Rotational levels of ⁷⁵As¹⁹F up to J = 80

For the ³Σ⁻ state of ⁷⁵As¹⁹F, with electron spin ignored, let ρ = r/(1.748 Å) > 0 be the scaled bond length and z = 1 − 1/ρ. At rotational quantum number J, in cm⁻¹,

H_J = 0.364(−d²/dρ² + J(J + 1)/ρ²) + V, V = 331400z² − 392000z³ − 61000z⁴ − 785000z⁵ + 8500000z⁶.

The constant B = 0.364 belongs to the reduced mass 15.155 u. V was fitted to CCSD(T)/def2-TZVPP energies from 1.56 to 2.08 Å (rms error 2 cm⁻¹ about its unrounded minimum) and made to keep a single well outside that range; the rounded numbers define H_J.

Bound the lowest eigenvalue E(J) for J ≤ 80, and the rotational constant B₀ = 0.364⟨1/ρ²⟩ of the J = 0 state. All claims are about this model, not about experiment.

Bounds, including the coefficients of linear ones, the range of B₀'s percentage change and any figure marked "at least", are rounded outwards (lower ones down, upper ones up). Gaps and percentages come from the printed numbers.

By Sturm's theorem V ≥ 250380z² for all z < 1. The right side is Kratzer's potential, 250380/ρ² − 500760/ρ + 250380. Its 1/ρ² term joins the centrifugal one, leaving a Coulomb problem at any J. With g = 250380/0.364 = 687857.143 and n = ½ + √(g + (J + ½)²),

E(J) ≥ 250380·(1 − g/n²).

At J = 0, n = 829.871686 and E ≥ 301.7; at J = 80, n = 833.769100 and E ≥ 2634.2. The curve 250000z², also under V and with its own g = 686813.187, gives a lower bound β on the next level when n is raised by 1.

Trial functions ρ^p exp(−bρ) have rational moments. For J = 0 take p = 951.9 and b = 950, so that (1903.8 − k)⟨zᵏ⁺¹⟩ = (3.8 − 2k)⟨zᵏ⟩ + k⟨zᵏ⁻¹⟩ and ⟨z⟩ = 0.00200, ⟨z²⟩ = 0.000527429, ⟨z³⟩ = 2.04×10⁻⁶, ⟨z⁴⟩ = 8.30×10⁻⁷, ⟨z⁵⟩ = 2.47×10⁻⁹ and ⟨z⁶⟩ = 2.18×10⁻⁹. The kinetic energy is 0.364·950²/1902.8 = 172.646 and ⟨V⟩ = 174.790 − 0.801 − 0.051 − 0.002 + 0.019. The sum ε, rounded up below, is an upper bound, and with the variance σ² Temple's lower bound is ε − σ²/(β − ε).

J | Kratzer's bound | p | b | ε | σ² | β | Temple's bound
0 | 301.7 | 951.9 | 950 | 346.61 | 139 | 902.6 | 346.35
20 | 454.2 | 952.3 | 950 | 498.89 | 137 | 1054.5 | 498.63
40 | 896.1 | 951.6 | 948 | 940.43 | 136 | 1494.9 | 940.18
60 | 1624.5 | 948.7 | 943 | 1668.90 | 135 | 2220.6 | 1668.64
80 | 2634.2 | 944.65 | 936 | 2680.39 | 134 | 3226.6 | 2680.13

At J = 80 the gap between the bounds, relative to the rotational energy 2334, is 2.0% with Kratzer's curve (200 ms) and 0.011% with Temple's (70 ms, given β). Mixing in the powers ρ^(p−2) to ρ^(p+2) gives [2680.31446, 2680.31460], or 6.0×10⁻⁶% (5 ms, given β, p and b), and with ρ^(p−4) to ρ^(p+4) the gap is 4.3×10⁻⁸% (6 ms). Those nine functions give 346.534888 ≤ E(0) ≤ 346.534889, 498.818082 ≤ E(20) ≤ 498.818083, 940.363789 ≤ E(40) ≤ 940.363790, 1668.826313 ≤ E(60) ≤ 1668.826314 and 2680.314574 ≤ E(80) ≤ 2680.314575.

H_J is linear in λ = J(J + 1), so E is a minimum of linear functions and concave in λ. It lies above the chord from λ = 0 to 6480, and below the line given by the J = 0 trial function, whose ⟨1/ρ²⟩ is 1900²/(1903.8·1902.8). For all 81 values of J at once,

346.534 + 0.360151λ ≤ E(J) ≤ 346.61 + 0.362739λ.

At J = 40 (λ = 1640) this reads 937.18164 ≤ E ≤ 941.50196. The chord loses 3.2 there, against 44 for Kratzer's curve.

B₀ is the slope at λ = 0, so it lies between the slopes of the chords on either side. The operator is just as well defined for the unphysical λ = ±¼. Thirteen functions give E ≥ 346.444201535 at λ = −¼, E ≤ 346.534888325 at 0 and E ≥ 346.625575062 at ¼, so 0.36274694 ≤ B₀ ≤ 0.36274716. Zero-point motion thus changes the rotational constant of ⁷⁵As¹⁹F by −0.3443% to −0.3441%. Dunham's first-order estimate, with ω = 2√(0.364·331400) and a₁ = −392000/331400 − 2, is B + 3B²(1 + a₁)/ω = 0.36275091, too high by at least 3.7×10⁻⁶.

Concavity also makes the rigid rotor E(0) + B₀λ an upper bound. Its certified excess, beside the usual centrifugal estimate (0.364²/331400)λ², is:

J | excess | estimate
20 | [0.070519, 0.070615] | 0.0705259
40 | [1.07607, 1.07645] | 1.075321
60 | [5.36237, 5.36319] | 5.35565
80 | [16.8204, 16.8220] | 16.7881

At J = 80 the estimate is too low by at least 0.032.

Gaps and ratios use the printed bounds unless stated. Intermediate decimals and uncertified values are each rounded from full precision.